A local average in the three-level solid-on-solid model on the diamond lattice

The infinite diamond lattice has sites A and B in each cell (x,y,z). The bonds are A–B, A–B(−1,0,0), A–B(0,−1,0), A–B(0,0,−1) and their translates, where a bare letter means cell 0. Each site has a height h = 0 to 2, with steps gᵢⱼ = |hᵢ − hⱼ|, and eᵢ is 1 at either wall (h = 0 or 2) and 0 between them. The Boltzmann weight has a factor (3/4)^gᵢⱼ for each bond and (3/2)^eᵢ for each site. Bound ⟨eᵢ⟩ on site B, averaged over the lattice's symmetries, in any periodic Gibbs state.

Bounds are rounded outwards (lower ones down, upper ones up), and the gaps between them come from the printed numbers.

Averaging over lattice symmetries and reflecting the heights keeps a state Gibbs. In a Gibbs state any finite set of free sites has Boltzmann probabilities given its boundary (the Dobrushin–Lanford–Ruelle equations), but the boundary's distribution is unknown. So any quantity's average lies between its least and greatest conditional mean, and terms that average to zero by symmetry may be added to it first. The tables give these conditional means, with one boundary state for each distinct row of means, and in each ⟨X⟩ is the wanted average.

Let site 0 = A be free, with the boundary 1 = B, 2 = B(−1,0,0), 3 = B(0,−1,0), 4 = B(0,0,−1). Take X = e₀ and Y = (e₁ + e₂ + e₃ + e₄)/4. By symmetry ⟨X⟩ = ⟨Y⟩.
boundary | odds 0:1:2 | X | Y | X + (5/14)(X − Y) | X + (1/2)(X − Y)
0000 | 65536:13824:6561 | 0.839 | 1 | 0.782 | 0.759
0001 | 4096:1536:729 | 0.7585 | 3/4 | 0.762 | 0.7628
0002 | 256:96:81 | 337/433 | 1 | 0.699 | 0.667
0011 | 768:512:243 | 0.6638 | 1/2 | 0.722 | 0.746
0012 | 48:32:27 | 75/107 | 3/4 | 0.683 | 0.676
0022 | 3:2:3 | 3/4 | 1 | 37/56 | 0.625
0111 | 432:512:243 | 0.56866 | 1/4 | 0.682 | 0.728
0112 | 27:32:27 | 27/43 | 1/2 | 0.674 | 0.692
1111 | 243:512:243 | 243/499 | 0 | 0.661 | 0.730
X + (5/14)(X − Y) is least at 0022, so ⟨X⟩ ≥ 37/56. X + (1/2)(X − Y) is greatest at 0001, so ⟨X⟩ ≤ 0.7628.

Let sites 0 = B(−1,0,0) and 1 = A be free, with the boundary 2 = A(−1,0,0), 3 = A(−1,1,0), 4 = A(−1,0,1), 5 = B, 6 = B(0,−1,0), 7 = B(0,0,−1). Take X = (e₀ + e₁)/2, Y = (e₂ + e₃ + e₄ + e₅ + e₆ + e₇)/6, V = g₀₁ and W = (g₀₂ + g₀₃ + g₀₄ + g₁₅ + g₁₆ + g₁₇)/6. By symmetry ⟨X⟩ = ⟨Y⟩ and ⟨V⟩ = ⟨W⟩.
boundary | X | Y | V | W | X + (3/10)(X − Y) − (2/29)(V − W) | X + (3/11)(X − Y) − (3/11)(V − W)
000000 | 0.819 | 1 | 0.496 | 0.369 | 0.756 | 0.735
000001 | 0.772 | 5/6 | 0.581 | 0.499 | 0.748 | 0.733
000002 | 0.7833 | 1 | 0.6606 | 0.6535 | 0.718 | 0.722
000011 | 0.720 | 2/3 | 0.676 | 0.547 | 0.727 | 0.699
000012 | 0.741 | 5/6 | 0.768 | 0.670 | 0.707 | 0.689
000022 | 0.768 | 1 | 0.885 | 0.720 | 0.687 | 0.660
000111 | 0.670 | 1/2 | 0.766 | 0.500 | 0.703 | 0.644
000112 | 0.7036 | 2/3 | 0.8636 | 0.5962 | 0.696 | 0.641
000122 | 0.7432 | 5/6 | 0.9790 | 0.6076 | 0.691 | 0.617
000222 | 0.7834 | 1 | 1.0960 | 0.5252 | 0.679 | 0.569
001001 | 0.7239 | 2/3 | 0.6309 | 0.6218 | 0.740 | 0.737
001002 | 0.737 | 5/6 | 0.689 | 0.771 | 0.714 | 0.733
001011 | 0.6715 | 1/2 | 0.6849 | 0.6576 | 0.721 | 0.711
001012 | 0.695 | 2/3 | 0.753 | 0.775 | 0.705 | 0.709
001022 | 0.725 | 5/6 | 0.838 | 0.817 | 0.691 | 0.690
001111 | 0.6228 | 1/3 | 0.7351 | 0.6010 | 0.700 | 0.665
001112 | 0.659 | 1/2 | 0.808 | 0.692 | 0.699 | 0.671
001122 | 0.7012 | 2/3 | 0.8939 | 0.6962 | 0.698 | 0.657
002002 | 649/863 | 1 | 624/863 | 2372/2589 | 0.691 | 6997/9493
002011 | 0.687 | 2/3 | 0.719 | 0.801 | 0.699 | 0.715
002012 | 0.7135 | 5/6 | 0.7588 | 0.9123 | 0.688 | 0.723
002022 | 0.7457111 | 1 | 0.8069811 | 0.9443743 | 0.6788998 | 0.714
002111 | 0.6415 | 1/2 | 0.7474 | 0.7392 | 0.683 | 0.678
002112 | 0.6804 | 2/3 | 0.7895 | 0.8224 | 0.687 | 0.693
011011 | 0.620 | 1/3 | 0.694 | 0.679 | 0.705 | 0.694
011012 | 0.647 | 1/2 | 0.737 | 0.790 | 0.695 | 0.702
011111 | 0.5737 | 1/6 | 0.7030 | 0.6101 | 0.689 | 0.659
011112 | 0.6135 | 1/3 | 0.7521 | 0.6947 | 0.694 | 0.674
012012 | 0.6774 | 2/3 | 0.7470 | 0.8925 | 0.691 | 0.720
012111 | 0.604 | 1/3 | 0.723 | 0.715 | 0.685 | 0.676
111111 | 0.5303 | 0 | 0.6746 | 0.5303 | 0.679 | 0.636
X + (3/10)(X − Y) − (2/29)(V − W) is least at 002022, so ⟨X⟩ ≥ 0.6788. X + (3/11)(X − Y) − (3/11)(V − W) is greatest at 002002, so ⟨X⟩ ≤ 6997/9493.

Using every such identity gives a linear program for the boundary states' probabilities. Each row below adds one set of free sites, which replaces any that it contains. Gaps are relative to |⟨eᵢ⟩ − 2/3|, the distance from random states, which is 0.0368 at the last row's midpoint.
region added | unknowns | ⟨eᵢ⟩ ≥ | ⟨eᵢ⟩ ≤ | gap | time
each single site | 9 | 0.660 | 0.763 | 280% | <0.01 s
B(−1,0,0), A | 52 | 0.687 | 0.723 | 98% | 0.02 s
B(0,−1,0), A(1,−1,0), A | 908 | 0.694 | 0.713 | 52% | 2 s

In row 2, the range is [0.530, 0.819] from one region and its own symmetries alone, [0.675, 0.748] with identities between single sites and [0.687, 0.723] with those between pairs. With the weight (3/4)^(gᵢⱼ) changed to w^(gᵢⱼ), row 2 gives [0.188, 0.974] at w = 2/5, [0.593, 0.798] at w = 3/5, [0.714, 0.723] at w = 5/6 and [0.732, 0.734] at w = 10/11.